The transverse-field Ising model on an 11-site fragment of the body-centred cubic lattice, at Γ = 1.5

With Pauli matrices on 11 sites, H = C − Γ Σ Xᵢ and C = Σ J ZᵢZⱼ over 12 bonds:
J = 2 on 4–8, 5–8
J = 1 on 1–4, 2–5, 4–7, 5–9
J = −1 on 1–3, 2–6, 3–7, 6–9, 8–10, 8–11
Bound the lowest energy E₀.

Bounds are rounded outwards (lower ones down, upper ones up), and the values g(b) are rounded down before they are summed. Errors come from the printed bounds.

C is least, −14, in 2 configurations, such as {4,5} down. So −14 − 11×1.5 = −30.5 ≤ E₀ ≤ −16.5, the energy with every X = 1. Give each site half of its bonds' energy, of size at most ½Σ|J|. Xᵢ anticommutes with that, so E₀ ≥ −2×√(1.5² + 0.5²) − 6×√(1.5² + 1²) − 2×√(1.5² + 2²) − √(1.5² + 3²) ≥ −22.334.

No off-diagonal element is positive, so E₀ ≥ min Hψ/ψ over configurations, for any ψ > 0 (Barta). Take ψ = r^(C/2) with r = 0.758. If flipping site i raises C by 2bᵢ, then Hψ/ψ = Σ g(bᵢ) with g(b) = −b/2 − 1.5×0.758ᵇ, which is at least −3.285 at b = 6, −2.496 at 4, −1.862 at 2, −1.637 at 1, −1.5 at 0, −1.479 at −1, −1.611 at −2, −2.544 at −4, −4.909 at −6. The worst configuration at each value of C:
C | configurations | down spins of the worst | Hψ/ψ
−14 | 2 | {4,5} | g(6) + 2g(4) + 6g(2) + 2g(1) ≥ −22.723
−12 | 4 | {4,5,10} | 3g(4) + 6g(2) + g(1) + g(−1) ≥ −21.776
−10 | 30 | {3,4,5} | g(6) + 2g(4) + 3g(2) + 2g(1) + 2g(0) + g(−2) ≥ −21.748
−8 | 56 | {3,4,5,10} | 3g(4) + 3g(2) + g(1) + 2g(0) + g(−1) + g(−2) ≥ −20.801
−6 | 154 | {1,4,5,7} | g(6) + g(4) + 3g(2) + 2g(1) + g(0) + 3g(−2) ≥ −20.974
−4 | 252 | {4,10} | g(4) + 4g(2) + g(1) + 3g(0) + g(−1) + g(−4) ≥ −20.104
−2 | 326 | {4,5,8} | 6g(2) + 2g(0) + 2g(−1) + g(−6) ≥ −22.039
0 | 400 | {1,3,7,10} | 4g(2) + g(1) + 3g(0) + g(−1) + 2g(−4) ≥ −20.152
2 | 326 | {1,3,4,5,7,8} | 4g(2) + 3g(0) + 2g(−1) + g(−4) + g(−6) ≥ −22.359
4 | 252 | {10} | 2g(2) + g(1) + 4g(0) + g(−1) + 3g(−4) ≥ −20.472
6 | 154 | {1…9} | 2g(2) + 4g(0) + 2g(−1) + 2g(−4) + g(−6) ≥ −22.679
8 | 56 | {3,10} | g(2) + g(1) + 2g(0) + g(−1) + 3g(−2) + 3g(−4) ≥ −20.443
10 | 30 | {1…5,7,8,9} | g(2) + 2g(0) + 2g(−1) + 3g(−2) + 2g(−4) + g(−6) ≥ −22.65
12 | 4 | {3,6,10} | g(1) + g(−1) + 6g(−2) + 3g(−4) ≥ −20.414
14 | 2 | {1,2,4,5,7,8,9} | 2g(−1) + 6g(−2) + 2g(−4) + g(−6) ≥ −22.621
So Barta's bound is E₀ ≥ −22.723.

The eigenvector certifies −20.07281 ≤ E₀ ≤ −20.07280. It has mean X ≈ 0.72, and weight ≈ 0.15 on the 2 minima of C. Optimized Barta and Rayleigh bounds, with sizes counted after symmetry, and errors from that upper end relative to the 3.5728 that it gains below −16.5:
  log ψ ∝ C (1 parameter): −22.713 (74%) and −19.741 (9.3%)
  a weight per bond (4 parameters): −22.113 (57%) and −19.749 (9.1%)
  + ZᵢZⱼ at distance 2 (10 parameters, 0.1 s): −20.753 (19%) and −19.990 (2.3%)
  + all ZᵢZⱼ (18 parameters, 0.1 s): −20.524 (13%) and −20.042 (0.86%)
  + any function of each bᵢ (22 parameters, 0.2 s): −20.357 (8.0%) and −20.053 (0.55%)
Minimizing ⟨H⟩ subject only to ⟨O†O⟩ ≥ 0 needs no enumeration. It gives −20.471 (11%; 59 moments) with O spanned by 1 and single Paulis, −20.471 (11%; 92 moments) with bond ZZ too and −20.136 (1.8%; 369 moments, 0.3 s) with all bond strings.

The two simple lower bounds at other fields, each retuned:
Γ | anticommutation ≥ | r | Barta ≥ | E₀ ≤
0.25 | −14.35 | 0.534 | −14.75 | −14.17
1 | −18.36 | 0.698 | −18.92 | −16.72
3 | −36.52 | 0.8545 | −36.64 | −34.56
10 | −111.17 | 0.9515 | −111.17 | −110.45